Positive kernels for the spin-½ chain with Heisenberg couplings (1/r)(3/4)^(r − 1) and short-range Heisenberg bonds

Each site n ∈ ℤ has a spin Sₙ of length ½ (ħ = 1), and

H = Σₙ Σᵣ J(r) Sₙ·Sₙ₊ᵣ + Σₙ [−0.25 Sₙ·Sₙ₊₁],

with J(r) = (1/r)(3/4)^(r − 1) for every r ≥ 1. Bound the ground-state energy per site, e, with no cut-off on the range.

Bounds are rounded outwards (lower ones down, upper ones up), and each term of a lower bound, such as the self-energy, is rounded down. Gaps and percentages come from the printed numbers.

For a block of ℓ adjacent spins with total spin T, let Q(ℓ) = T² ≥ 0. Summed over positions, it holds each pair at distance r < ℓ with weight 2(ℓ − r), and each Sₙ² with weight ℓ. Since J = 1, 3/8, 3/16, 27/256, 81/1280, 81/2048, … is convex, the numbers a(ℓ) = [J(ℓ − 1) − 2J(ℓ) + J(ℓ + 1)]/2 are positive: a(4) = 51/2560, a(5) ≈ 0.00923, a(6) ≈ 0.00480, a(7) ≈ 0.00269, …. Per site, the sum of a(ℓ)Q(ℓ) over ℓ ≥ 4 is ½G(0) Sₙ² + Σᵣ G(r) Sₙ·Sₙ₊ᵣ, where G equals J for r ≥ 3 and continues inwards along a straight line, G(2) = 69/256, G(1) = 45/128 and G(0) = 111/256. G is called a positive kernel because this operator is nonnegative. Odd blocks have half-integer spin and Q ≥ 3/4, so it is even at least (3/4)[a(5) + a(7) + …] ≥ 0.0102.

Taking that operator out of H leaves J − G = 83/128 at r = 1 and 27/256 at r = 2, the short-range terms, and the self-energy −(111/512) Sₙ² = −333/2048. Apart from that constant, this is the sum of the translates of

K = (51/256) (S₁·S₂ + S₂·S₃) + (27/256) S₁·S₃,

and so at least K's lowest level per site. The sectors of K begin at −177/1024 ≈ −0.1729 for total spin ½ (2 multiplets) and 129/1024 ≈ 0.126 for 3/2 (1). So e ≥ −0.1729 − 0.1626 + 0.0102 = −0.3253.

A matrix-product state of bond dimension 24, with blocks of over 49 spins bounded piecewise by Cauchy–Schwarz, gives e ≤ −0.2886. It has ⟨Q(4)⟩ = 0.74, ⟨Q(5)⟩ = 0.82, ⟨Q(6)⟩ = 0.79, ⟨Q(7)⟩ = 0.84 and ⟨Q(12)⟩ = 0.86. Its Σ a(ℓ)[⟨Q(ℓ)⟩ − min Q(ℓ)] over 4 ≤ ℓ ≤ 49 is 0.022, which is 60% of the gap from −0.2886 down to −0.3253.

Using only blocks with ℓ ≥ 6 gives G(0), …, G(4) ≈ 0.1819, 0.1582, 0.1345, 0.1107, 0.0870, so J − G ≈ 0.8418, 0.2405, 0.0768, 0.0185. Sharing each remaining term unevenly among its copies on five spins gives

K = 0.12 S₁·S₂ + 0.1759 S₂·S₃ + 0.1759 S₃·S₄ + 0.12 S₄·S₅ + 0.1 S₁·S₃ + 0.0405 S₂·S₄ + 0.1 S₃·S₅ + 0.0384 S₁·S₄ + 0.0384 S₂·S₅ + 0.0185 S₁·S₅.

The sectors of K begin at −0.2419 for total spin ½, −0.127 for 3/2 and 0.2319 for 5/2. So e ≥ −0.2419 − 0.0683 (self-energy) + 0.0032 (odd blocks) − 0.0001 (rounding of the couplings) = −0.3071.

Below, couplings that fit in a cluster are bounded by minimizing over density matrices with equal left and right marginals. The longer ones are each set to their least value, −0.75 J(r), or absorbed in a kernel that equals J at those distances. It is the straight line, or an optimized one that may hold any squares of weighted sums of 25 adjacent spins and reweight the odd blocks. A gap is the distance to −0.2886 as a fraction of |e| ≈ 0.2886.

spins | ΣJ beyond the cluster | bond by bond | gap | straight line | gap | optimized | gap | its time
3 | 0.47 | −0.637 | 121% | −0.3253 | 13% | −0.323 | 12% | 0.08 s
4 | 0.29 | −0.590 | 104% | −0.3253 | 13% | −0.323 | 12% | 0.09 s
5 | 0.18 | −0.431 | 49% | −0.307 | 6.4% | −0.305 | 5.7% | 0.09 s
6 | 0.12 | −0.413 | 43% | −0.307 | 6.4% | −0.305 | 5.7% | 0.2 s
7 | 0.078 | −0.353 | 22% | −0.2986 | 3.5% | −0.2979 | 3.2% | 0.5 s
8 | 0.052 | −0.346 | 20% | −0.2986 | 3.5% | −0.2979 | 3.2% | 0.3 s
9 | 0.035 | −0.320 | 11% | −0.2948 | 2.1% | −0.2945 | 2.0% | 0.6 s
10 | 0.024 | −0.317 | 9.8% | −0.2948 | 2.1% | −0.2945 | 2.0% | 7 s

Altogether −0.2945 ≤ e ≤ −0.2886. The lower bound comes from the table's optimized entry for nine spins, by a separate certificate that is not printed. On ten spins the optimized kernel leaves a gap of 0.0059, 4.8 times smaller than the 0.0284 from bounding far bonds one by one. The kernels there, and the uncertified means of Sₙ·Sₙ₊ᵣ, are:

r | J | straight-line G | optimized G | mean with the optimized G | in the trial state
0 | – | 0.0314 | 0.0403 | – | –
1 | 1.0 | 0.0290 | 0.0389 | −0.445 | −0.432
2 | 0.38 | 0.0266 | 0.0369 | 0.156 | 0.132
3 | 0.19 | 0.0242 | 0.0340 | −0.131 | −0.097
4 | 0.11 | 0.0218 | 0.0304 | 0.096 | 0.060
5 | 0.063 | 0.0195 | 0.0264 | −0.103 | −0.050
6 | 0.040 | 0.0171 | 0.0222 | 0.096 | 0.035
7 | 0.025 | 0.0147 | 0.0181 | −0.131 | −0.031
8 | 0.017 | 0.0123 | 0.0142 | 0.156 | 0.023
9 | 0.011 | 0.0099 | 0.0108 | −0.445 | −0.021